Relaxation rate of a birth–death process with mate-limited reproduction

A count n = 0, 1, 2, … rises by one at rate b(n) = 100/(n² + 1) + 0.5n²/(n + 6) (cooperatively repressed production + mate-limited reproduction) and falls by one at rate d(n) = 8 min(n, 1) + max(n − 1, 0) (service + impatience). Bound the generator's gap Δ, with no cut-off on n.

Bounds are rounded outwards (lower ones down, upper ones up), and the constant B in Hardy's inequality is rounded up. Percentages come from the printed bounds.

For any observable f, the differences f(n+1) − f(n) decay under a tridiagonal matrix whose row n is −d(n), a(n) = b(n) + d(n+1), −b(n+1). Constants drop out, so its lowest level is Δ. A positive trial vector with successive ratios v(n) gives Chen's Barta-type bound Δ ≥ inf κ(n), κ = a(n) − d(n)/v(n−1) − b(n+1)v(n).
With v = 1, κ = (n⁶ + 15n⁵ + 107n⁴ + 597n³ + 5662n² + 19582n + 8556)/[2(n + 7)(n + 6)(n² + 1)(n² + 2n + 2)] for n ≥ 1, and runs 811/14, 863/28, 10.75, 4.82, 2.70, 1.78, …. Its infimum is the limit n → ∞, so Δ ≥ 1/2.
With v = 5/3, κ = (2n⁷ + 179n⁶ + 2017n⁵ + 6489n⁴ − 5387n³ + 12586n² + 277598n + 51276)/[30(n + 7)(n + 6)(n² + 1)(n² + 2n + 2)] for n ≥ 1, and runs 24.55, 20.52, 7.35, 4.363, 3.778, 3.778, 3.928, 4.111, …. Its least value is at n = 5, so Δ ≥ 3.77.

From π(n+1)/π(n) = b(n)/d(n+1), the equilibrium π runs 0.0021, 0.026, 0.147, 0.297, 0.284, 0.158, 0.061, 0.018, 0.0047, …, with median 4. Hardy's inequality gives Δ ≥ 1/(4B), where B is the largest product of a tail's probability and the resistance Σ1/(πb) between it and the median. From the unrounded π, the largest on each side are 0.473 × 0.320 for n ≤ 3 and 0.0850 × 1.80 for n ≥ 6. So Δ ≥ 1/(4 × 0.153) ≥ 1.63.

To force κ ≥ x, take p(n) = b(n+1)v(n) from the pivots p(n) = a(n) − x − b(n)d(n)/p(n−1). Long values of b, d and a are shown to five digits, but used unrounded:
n | b | d | a | p at x = 4.1, rounded down | at 4.2, up
0 | 100 | 0 | 108 | 103 | 104
1 | 701/14 | 8 | 827/14 | 51 | 51.1
2 | 20.25 | 9 | 30.25 | 22.5 | 22.5
3 | 10.5 | 10 | 21.5 | 12.7 | 12.7
4 | 568/85 | 11 | 1588/85 | 8.79 | 8.7
5 | 1425/286 | 12 | 5143/286 | 7.08 | 6.92
6 | 311/74 | 13 | 1347/74 | 6.38 | 6.11
7 | 101/26 | 14 | 491/26 | 6.26 | 5.79
8 | 348/91 | 15 | 1804/91 | – | 5.72
9 | 1607/410 | 16 | 8577/410 | – | 5.76
10 | 3325/808 | 17 | 22.115 | – | 5.77
11 | 4.3785 | 18 | 23.378 | – | 5.52
12 | 136/29 | 19 | 716/29 | – | 4.35
13 | 3253/646 | 20 | 26.036 | – | −1.31
As p(7) ≥ (8/5)b(8), continue with v = 8/5. Then κ(8 + j) − 4.1 ≥ (3j⁷ + 234j⁶ + 7296j⁵ + 117690j⁴ + 1037567j³ + 4753476j² + 9305794j + 3490260)/[40(j + 14)(j + 15)(j² + 16j + 65)(j² + 18j + 82)] ≥ 0, so Δ ≥ 4.1. The pivot −1.31 shows that a finite block has a level at or below 4.2, so Δ ≤ 4.2.

The same two tests, with x optimized:
pivots kept | tail v | Δ ≥ | Δ ≤ | width over the best upper bound | seconds
3 | 5/3 | 3.77 | 24.2 | 489% | 0.2
6 | 7/4 | 3.97 | 6.27 | 55% | 0.2
9 | 14/9 | 4.154 | 4.45 | 7.1% | 0.3
13 | 7/5 | 4.17833 | 4.198 | 0.47% | 0.3
16 | 11/8 | 4.17872 | 4.1813 | 0.062% | 0.3
19 | 4/3 | 4.17888 | 4.17921 | 0.0079% | 0.2
22 | 9/7 | 4.17890 | 4.17895 | 0.0012% | 0.3

So 4.17890 ≤ Δ ≤ 4.17895, a width of 0.0012% of the upper bound. Hardy reaches 39% of that bound, and v = 5/3 reaches 90%. The test function n has ⟨b⟩/Var n ≈ 10.7/1.74, about 1.47 times that bound (uncertified).